Rydberg blockade on a 9-site patch of the honeycomb lattice, at detuning Δ = 0

9 atoms sit on a triangular grid of spacing 1 (dots are empty):
   .   1   2
 3   4   .
   .   5   .
 6   7   .
   .   8   9
A radius of 1.9 blockades 18 pairs: 1–2, 1–3, 1–4, 1–5, 2–4, 3–4, 3–5, 3–6, 4–5, 4–7, 5–6, 5–7, 5–8, 6–7, 6–8, 7–8, 7–9, 8–9. No such pair may be doubly excited. In units of half the Rabi frequency, H = −Σ σˣᵢ − Δk on the allowed configurations, where k counts excited atoms and Δ = 0. Bound the lowest energy E₀.

Bounds, including those on Hψ/ψ, ⟨k⟩ and the cliques' levels, are rounded outwards (lower ones down, upper ones up). Widths come from the printed bounds.

Keeping the blockade only inside the cliques {1,2,4}, {3,5,6}, {7,8,9} enlarges the space, which can only lower the energy. Each clique is then a superatom whose drive grows as √size, with lowest level −√3 > −1.733, so E₀ ≥ −3×1.733 = −5.199.

Off-diagonal elements are ≤ 0, so E₀ ≥ min Hψ/ψ for any ψ > 0 (Barta). The N(k) configurations with k excitations leave at most F(k) atoms free to be excited. Take ψ = 0.58ᵏ. Then Hψ/ψ (last column) is lowest for an excited set that leaves the most free:
k | N | such a set | its free atoms | F | −k/0.58 − 0.58F ≥
0 | 1 | {} | {1…9} | 9 | −5.22
1 | 9 | {2} | {3,5…9} | 6 | −5.21
2 | 18 | {2,3} | {7,8,9} | 3 | −5.19
3 | 7 | {1,6,9} | {} | 0 | −5.18
So this ψ gives E₀ ≥ −5.22. From above, ψ = 0.55ᵏ weights the rows by N×0.3025ᵏ ≈ 1, 2.72, 1.65, 0.194. The unrounded weights give ⟨k⟩ ≥ 1.1859, so E₀ ≤ −(2/0.55)⟨k⟩ ≤ −4.31.

Now let ψ be any function of k. Barta gives E₀ ≥ −5.2 if every ratio r(k) = ψ(k+1)/ψ(k) has F(k)r(k) ≤ 5.2 − k/r(k−1). Rounding each down:
  r(0) = 5.2/9 → 0.577
  r(1) = (5.2 − 1/0.577)/6 → 0.577
  r(2) = (5.2 − 2/0.577)/3 → 0.577
and finally 5.2 − 3/0.577 ≈ 0.00069 ≥ 0. This is a tridiagonal eigenproblem with squared off-diagonals (k+1)F(k) = 9, 12, 9. Rayleigh's upper bound replaces F(k) by its mean (k+1)N(k+1)/N(k), giving 9, 2²×18/9 ≈ 8.00, 3²×7/18 ≈ 3.50.

Or each excited atom brings its own factor:
atoms | neighbours | factor | true occupation ≈
2, 9 | 2: {1,4} | 0.76 | 0.30
1, 8 | 1: {2,3,4,5} | 0.46 | 0.09
3, 6 | 3: {1,4,5,6} | 0.64 | 0.16
4, 7 | 4: {1,2,3,5,7} | 0.46 | 0.07
5 | 5: {1,3,4,6,7,8} | 0.41 | 0.06
Of the 35 configurations, none is worse than the first of these three:
  {2,5,9} excited, none free: −2/0.76 − 1/0.41 ≥ −5.071
  {2,3,7} excited, none free: −1/0.76 − 1/0.64 − 1/0.46 ≥ −5.053
  {2,3,8} excited, none free: −1/0.76 − 1/0.64 − 1/0.46 ≥ −5.053
So E₀ ≥ −5.071, against −5.22 with one factor.

Barta's and Rayleigh's bounds, each optimized separately, with parameters counted after symmetry and widths relative to the 4.4629 that driving provably gains:
  ψ(k), from the two tridiagonal eigenvalues (3 parameters): [−5.1962, −4.3389], 19%
  a factor per excited atom (5 parameters): [−5.0526, −4.4414], 14%
  × a function of k (7 parameters): [−4.6884, −4.4481], 5.4%
  × a factor per free atom (11 parameters): [−4.5100, −4.4620], 1.1%
  × pair factors at distance 2 in the blockade graph (15 parameters): [−4.4916, −4.4623], 0.66%
  eigenvector (all 35 configurations): [−4.4630, −4.4629]

Eigenvectors also give E₀ ≥ −4.1555 at Δ = −0.25 and −4.8033 at 0.25. By concavity in Δ, the ground state's ⟨k⟩ lies between 4(4.4629 − 4.1555) = 1.2296 and 4(4.8033 − 4.4629) = 1.3616.